The total spin of the ground state of a Heisenberg magnet on a graph of six sites and six bonds

Site i has spin sᵢ and spin vector Sᵢ (ħ = 1). How large can the total spin of a ground state be, and how much does a larger spin cost?
  (a) H = 2S₁·S₂ + S₂·S₃ + S₃·S₄ + S₄·S₅ + S₄·S₆ + S₅·S₆, with all spins 1/2
  (b) H = S₁·S₂ + S₂·S₃ + S₃·S₄ + S₄·S₅ + S₄·S₆ + S₅·S₆, with all spins 1/2
  (c) H = S₁·S₂ + S₂·S₃ + S₃·S₄ + S₄·S₅ + S₄·S₆ + S₅·S₆, with all spins 1

Bounds are rounded outwards (lower ones down, upper ones up). Percentages come from the rounded numbers as printed.

(a) First take 4a − b, where a = (1,2)(3,4)(5,6), b = (1,4)(2,3)(5,6) are products of singlets (↑↓ − ↓↑)/√2. Between two of them, Sᵢ·Sⱼ is −3/4 or 3/4 times the overlap if their bonds link i to j in an odd or even number of steps, and otherwise 0. So
  ⟨a|H|a⟩ = (3/4)(−2 − 1 − 1) = −3
  ⟨a|b⟩ = −1/2, ⟨a|H|b⟩ = (−3/8)(−2 − 1 − 1 − 1) = 15/8
  ⟨b|H|b⟩ = (3/4)(−1 − 1) = −3/2
and ⟨H⟩ = [16·(−3) − 8·(15/8) − 3/2]/[16 − 8·(−1/2) + 1] = −43/14 ≤ −3.0714.

If the spins of two groups of sites add up to p ≥ q, the scalar product of their spin vectors is at least −q(p + 1). Over all pairs of a group with total spin S, Σ Sᵢ·Sⱼ = [S(S+1) − Σ sᵢ(sᵢ+1)]/2. Two groups of sites whose spins add up to p and q have, at total spin S, a scalar product of at least [S(S+1) − p(p+1) − q(q+1)]/2. When a block's field μ equals one of its allowed values of S, S(S+1)/2 − μS is least there. A multiplet of spin 1 or more has a member with Σᵢ Sᵢᶻ ≥ 1. On it, write H as the sum of the left sides in
  S₁·S₂ − (S₁ + S₂)ᶻ ≥ (2 − 2·(3/4))/2 − 1 = −3/4
  (1/7)[S₃·S₄ − (S₃ + S₄)ᶻ] ≥ (1/7)[(2 − 2·(3/4))/2 − 1] = −3/28
  (4/7)[S₅·S₆ − (S₅ + S₆)ᶻ] ≥ (4/7)[(2 − 2·(3/4))/2 − 1] = −3/7
  S₂·(S₁ + S₃) ≥ −(1/2)·2 = −1
  (2/7)[S₄·(S₃ + S₅) − (3/2)(S₃ + S₄ + S₅)ᶻ] ≥ (2/7)[(15/4 − 3/4 − 2)/2 − 9/4] = −1/2
  (2/7)[S₄·(S₃ + S₆) − (3/2)(S₃ + S₄ + S₆)ᶻ] ≥ −1/2
  (2/7)S₄·(S₃ + S₅ + S₆) ≥ −(2/7)·(1/2)·(5/2) = −5/14
  (3/7)[S₄·S₅ + S₄·S₆ + S₅·S₆] ≥ (3/7)(3/4 − 3·(3/4))/2 = −9/28
  Σᵢ Sᵢᶻ ≥ 1
The shared terms add up: 1 + 1 = 2 for S₁·S₂; −1 + 1 = 0 for S₁ᶻ, S₂ᶻ; 1/7 + 2/7 + 2/7 + 2/7 = 1 for S₃·S₄; −1/7 − (2/7)·(3/2) − (2/7)·(3/2) + 1 = 0 for S₃ᶻ, S₄ᶻ; 4/7 + 3/7 = 1 for S₅·S₆; −4/7 − (2/7)·(3/2) + 1 = 0 for S₅ᶻ, S₆ᶻ; 2/7 + 2/7 + 3/7 = 1 for S₄·S₅, S₄·S₆. So its energy is at least −83/28 ≥ −2.9643.

Every ground state therefore has spin 0, and reaching spin 1 costs at least −83/28 + 43/14 = 3/28 ≥ 0.1071. Numerically (uncertified) the two energies are −3.073 and −2.594, so that is 22% of the true cost.

(b) First take 3a − b, where a = (1,2)(3,4)(5,6), b = (1,4)(2,3)(5,6). So
  ⟨a|H|a⟩ = (3/4)(−1 − 1 − 1) = −9/4
  ⟨a|b⟩ = −1/2, ⟨a|H|b⟩ = (−3/8)(−1 − 1 − 1 − 1) = 3/2
  ⟨b|H|b⟩ = (3/4)(−1 − 1) = −3/2
and ⟨H⟩ = [9·(−9/4) − 6·(3/2) − 3/2]/[9 − 6·(−1/2) + 1] = −123/52 ≤ −2.3653.

A multiplet of spin 1 or more has a member with Σᵢ Sᵢᶻ ≥ 1. On it, write H as the sum of the left sides in
  (1/3)[S₁·S₂ − (S₁ + S₂)ᶻ] ≥ (1/3)[(2 − 2·(3/4))/2 − 1] = −1/4
  (1/3)[S₃·S₄ − (S₃ + S₄)ᶻ] ≥ −1/4
  (1/3)[S₅·S₆ − (S₅ + S₆)ᶻ] ≥ −1/4
  (2/3)S₂·(S₁ + S₃) ≥ −(2/3)·(1/2)·2 = −2/3
  (1/3)S₃·(S₂ + S₄) ≥ −(1/3)·(1/2)·2 = −1/3
  (1/3)S₄·(S₃ + S₅ + S₆) ≥ −(1/3)·(1/2)·(5/2) = −5/12
  (2/3)[S₄·S₅ + S₄·S₆ + S₅·S₆] ≥ (2/3)(3/4 − 3·(3/4))/2 = −1/2
  (1/3)Σᵢ Sᵢᶻ ≥ 1/3
Here 1/3 + 2/3 = 1 for S₁·S₂, S₅·S₆, S₄·S₅, S₄·S₆; −1/3 + 1/3 = 0 for S₁ᶻ, S₂ᶻ, S₃ᶻ, S₄ᶻ, S₅ᶻ, S₆ᶻ; 1/3 + 1/3 + 1/3 = 1 for S₃·S₄; 2/3 + 1/3 = 1 for S₂·S₃. So its energy is at least −7/3 ≥ −2.3334.

Every ground state therefore has spin 0, and reaching spin 1 costs at least −7/3 + 123/52 = 5/156 ≥ 0.0320. Numerically the two energies are −2.366 and −1.938, so that is 7.5% of the true cost.

(c) First take the state with
  S₂ + S₄ (spin 2) and S₁ + S₃ (spin 2) coupled to spin 0, with scalar product −6
  the singlet S₅·S₆ = −2
In a group of sites at its largest spin p, Sᵢ acts as sᵢ/p times the group's spin, and an inner bond gives sᵢsⱼ. A bond between separate factors of the state gives ⟨Sᵢᶻ⟩⟨Sⱼᶻ⟩. This gives ⟨H⟩ = −3/2 − 3/2 − 3/2 − 2 = −13/2 = −6.5.

A multiplet of spin 3 or more has a member with Σᵢ Sᵢᶻ ≥ 3. On it, write H as the sum of the left sides in
  S₃·S₄ ≥ −1·2 = −2
  S₂·(S₁ + S₃) − 2(S₁ + S₂ + S₃)ᶻ ≥ (6 − 2 − 6)/2 − 4 = −5
  S₄·S₅ + S₄·S₆ + S₅·S₆ − 2(S₄ + S₅ + S₆)ᶻ ≥ (6 − 3·2)/2 − 4 = −4
  2Σᵢ Sᵢᶻ ≥ 6
Here −1·2 + 2 = 0 for S₂ᶻ, S₁ᶻ, S₃ᶻ, S₄ᶻ, S₅ᶻ, S₆ᶻ. So its energy is at least −5.

Every ground state therefore has spin at most 2, and reaching spin 3 costs at least −5 + 13/2 = 3/2 = 1.5. Numerically the two energies are −6.830 and −4.056, so that is 54% of the true cost.